LiBe⁶⁺ at a bond length of 2: finding a lower bound with a short, complete proof

An electron moves around two fixed nuclei on the z axis: A, of charge 4, at z = −1, and B, of charge 3, at z = 1. Its distances are a from A and b from B. E is the ground-state energy. In atomic units, without the constant Coulomb energy between A and B,
  H = −∇²/2 + V, with V = −4/a − 3/b.
A large variational calculation gives E ≈ −9.50563 (computed), and the continuum starts at 0. The task is to prove a lower bound without a basis set, and to find an upper bound.

The configurations are |a − b| ≤ 2 ≤ a + b. Let c = (a² + b² − 4)/(2ab), the cosine of the angle between the directions to A and B. The lowest state is unique and has no nodes, so it is a function of a and b. With Δ = ∇²,
  |∇a|² = 1, |∇b|² = 1, ∇a·∇b = c, Δa = 2/a, Δb = 2/b.

The local energy of φ = exp(−S) is
  W = Hφ/φ = V + ΔS/2 − |∇S|²/2.
For any state ψ of this form, integration by parts gives ⟨ψ|H − W|ψ⟩ = ∫|∇ψ − ψ∇φ/φ|²/2 ≥ 0, so E ≥ inf W (Barta's inequality). Here S must be finite inside the region. It may have cusps, but no kink across a surface, which would add a delta function to W. To be checked by hand, the proof must be short, so allow at most 30 terms in the numerator of W minus a constant, as one fraction in a and b. Limits are for ε → 0⁺. Proved bounds are rounded outwards, the window comes from the printed bounds, and its percentage is rounded up.

A beam search adds simple terms to S one at a time, within that limit, with constants sized from the variational calculation. At each step it keeps up to three forms of S, judged by their gap to the computed E and the length of the numerator, and in all it tries about 70. The steps below retrace the winning form, and show in hindsight that all but the last fall short of the final bound. Each new term is compared with others that are picked afterwards, from those that do clearly worse, or from the best few of those that are too long for the search.

Start with S = αa + βb, for which
  W = (α − 4)/a + (β − 3)/b − α²/2 − β²/2 − αβc.
A search over simple configurations finds a few that bound inf W from above.
  At a = ε, b = 2 + ε (at A), εW tends to C₁ = α − 4, which must not be negative.
  At a = 2.2, b = 0.2 (on the axis, on the side of B), W is W₁ = −α²/2 − αβ − β²/2 + 5α/11 + 5β − 185/11.
So inf W ≤ W₁ + 50C₁/11 = −α²/2 − αβ − β²/2 + 5α + 5β − 35 = −45/2 − (α + β − 5)²/2. Whatever the coefficients, that is at most −22.

Some candidates for a term γf, with all the coefficients optimized (computed):
  f | terms in the numerator | best γ | inf W
  ln(2 + ab) | 20 | 3.4 | −11.3
  (a − b)⁵ | 48 | no gain (meaning under about 1% of what is left to gain)
  (a − b)² | 15 | −0.37 | −10.2
  ab/(1 + a + b) | 28 | 5.0 | −10.5
Another candidate within the limit, ln(5 + (a − b)²), does better at this step. But the winning form has f = (a − b)², for which Δf = 12 − 4a/b − 4b/a − 4c, so that S = αa + βb + γ(a − b)² and
  W = (α − 4)/a + 2γ(a − b)/a + (β − 3)/b − 2γ(a − b)/b + 2γ − 2γc − (α + 2γ(a − b))²/2 − (β − 2γ(a − b))²/2 − c(α + 2γ(a − b))(β − 2γ(a − b)).
A search over simple configurations finds a few that bound inf W from above.
  At a = 2 + ε, b = ε (at B), εW tends to C₁ = β − 4γ − 3, which must not be negative.
  At a = 0.3, b = 2.1 (on the side of A), W is W₁ = −α²/2 − 25αβ/63 + 76αγ/35 − β²/2 − 76βγ/35 − 1368γ²/175 + 10α/3 + 10β/21 − 572γ/63 − 310/21.
  At a = 0.1, b = 1.9 (between A and B, on the side of A), W is W₂ = −α²/2 + αβ + 36αγ/5 − β²/2 − 36βγ/5 − 648γ²/25 + 10α + 10β/19 − 572γ/19 − 790/19.
So inf W ≤ 5W₁/6 + W₂/6 + 790C₁/3591 = −α²/2 − 31αβ/189 + 316αγ/105 − β²/2 − 316βγ/105 − 1896γ²/175 + 40α/9 + 2530β/3591 − 5372γ/399 − 23810/1197, which is concave. Whatever the coefficients, that is at most −10.01.

Some candidates for a term δf, with all the coefficients optimized (computed):
  f | terms in the numerator | best δ | inf W
  ln(1 + a + b) | 28 | −0.34 | −10.13
  (a − b)⁵ | 56 | −0.0049 | −9.73
  (a − b)³ | 28 | −0.059 | −9.61
The winning form has f = (a − b)³, for which Δf = −6a²/b + 30a + 6b²/a − 30b − 12ac + 12bc, so that S = αa + βb + γ(a − b)² + δ(a − b)³.
The optimum has α ≈ 3.25, β ≈ 0.827, γ ≈ −0.368 and δ ≈ −0.0594. To leave room to round the coefficients, aim for E ≥ −9.63.

Round the coefficients to fractions one at a time, optimizing the rest again. Repeat with larger denominators, and keep the shortest proof found. With S = 13a/4 + 83b/100 − 37(a − b)²/100 − 3(a − b)³/50,
  ∂S/∂a = 13/4 − 37(a − b)/50 − 9(a − b)²/50
  ∂S/∂b = 83/100 + 37(a − b)/50 + 9(a − b)²/50
  ΔS = 13/(2a) + 83/(50b) − 111/25 + 37a/(25b) + 37b/(25a) + 9a²/(25b) − 9a/5 − 9b²/(25a) + 9b/5 + 37c/25 + 18ac/25 − 18bc/25
Multiply W + 9.63 by D = 20000ab, which is positive, one part at a time:
  D(V + 9.63) = −60000a − 80000b + 192600ab
  DΔS/2 = −29600 + 2200a + 79400b + 22200a² − 44400ab + 22200b² + 7200a³ − 21600a²b + 21600ab² − 7200b³
  D|∇S|²/2 = ab(325 − 74a + 74b − 18a² + 36ab − 18b²)² + (325 − 74a + 74b − 18a² + 36ab − 18b²)(83 + 74a − 74b + 18a² − 36ab + 18b²)(−4 + a² + b²) + ab(83 + 74a − 74b + 18a² − 36ab + 18b²)²
    = −107900 − 71632a + 71632b + 31455a² + 103554ab + 31455b² + 28564a³ − 85692a²b + 85692ab² − 28564b³ + 176a⁴ − 704a³b + 1056a²b² − 704ab³ + 176b⁴ − 2664a⁵ + 13320a⁴b − 26640a³b² + 26640a²b³ − 13320ab⁴ + 2664b⁵ − 324a⁶ + 1944a⁵b − 4860a⁴b² + 6480a³b³ − 4860a²b⁴ + 1944ab⁵ − 324b⁶
  N = D(W + 9.63) = 78300 + 13832a − 72232b − 9255a² + 44646ab − 9255b² − 21364a³ + 64092a²b − 64092ab² + 21364b³ − 176a⁴ + 704a³b − 1056a²b² + 704ab³ − 176b⁴ + 2664a⁵ − 13320a⁴b + 26640a³b² − 26640a²b³ + 13320ab⁴ − 2664b⁵ + 324a⁶ − 1944a⁵b + 4860a⁴b² − 6480a³b³ + 4860a²b⁴ − 1944ab⁵ + 324b⁶
Put a = 2v + w and b = 2 − 2v + w, with 0 ≤ v ≤ 1 and w ≥ 0. Then
  N = 400 + 25456v − 6128w − 435024v² + 26136w² + 2224896v³ − 1888256v⁴ − 1253376v⁵ + 1327104v⁶
    Its terms come closest to cancelling near v = 1, w = 0.12, so try simple squares, including some that are small there, and choose among them by linear programming:
    = 1000v(1 − 8v)²(1 − v)²(25 + 13v) + 41(3 − 25w)² + 8v²(1 − v)²(612 + 13935v + 192746v² + 3541v³)/3 + 28328v⁴(1 − v³)/3 + 31 + 456v + 22w + 344v² + 511w²
In the final forms, every term is a product of squares and of factors that are nonnegative in the allowed ranges, so W ≥ −9.63 everywhere, and E ≥ −9.63.

For an upper bound, try ψ = P exp(−S), with S = α(a + b) and P a polynomial. With the parameters optimized (computed), a constant polynomial gives −6.079. Add up to three more terms, one at a time, for as long as each closes at least 5% of the gap to the computed E and leaves the working short.
For the first of them, 13 candidates are tried. The best, and a few of those that do clearly worse, would give:
  b⁴: −8.817
  a⁴: −6.430
  a²: −6.143
Keep b⁴.
The other 12 are tried for the next term, and are listed in the same way:
  (a + b)²: −8.861
  (a − b)⁴: −8.992
  b³: −9.185
  a⁴: −8.844
  a: −8.878
Keep b³.
The other 11 are tried for the next term, and are listed in the same way:
  (a − b)²: −9.215
  b²: −9.320
  a³: −9.220
  a²: −9.228
  (a − b)³: −9.233
Keep b².

Take S = 7(a + b)/2 and P = 1 − 8b⁴ + 19b³ − 13b². By the variational principle E ≤ ⟨WP² + |∇P|²/2⟩/⟨P²⟩, where ⟨X⟩ is the mean of X with weight exp(−2S). Here
  W = V + ΔS/2 − |∇S|²/2 = −1/(2a) + 1/(2b) − 49(1 + c)/4
  P² = 1 − 26b² + 38b³ + 153b⁴ − 494b⁵ + 569b⁶ − 304b⁷ + 64b⁸
  |∇P|²/2 = 338b² − 1482b³ + 4913b⁴/2 − 1824b⁵ + 512b⁶
Put a = λ + μ and b = λ − μ. The volume element is proportional to λ² − μ², with μ from −1 to 1 and λ from 1 to ∞. Every integrand is then a polynomial times exp(−kλ), and the integrals Aₙ of λⁿ exp(−kλ) obey Aₙ = A₀ + nAₙ₋₁/k.
With the exact means, ⟨P²⟩ ≈ 63.973 and ⟨WP² + |∇P|²/2⟩ ≈ −595.41, which proves E ≤ −9.307.

Together, −9.63 ≤ E ≤ −9.307, a window of 0.323. The continuum starts at 0, so the state is bound, and the window is at most 3.5% of its binding energy.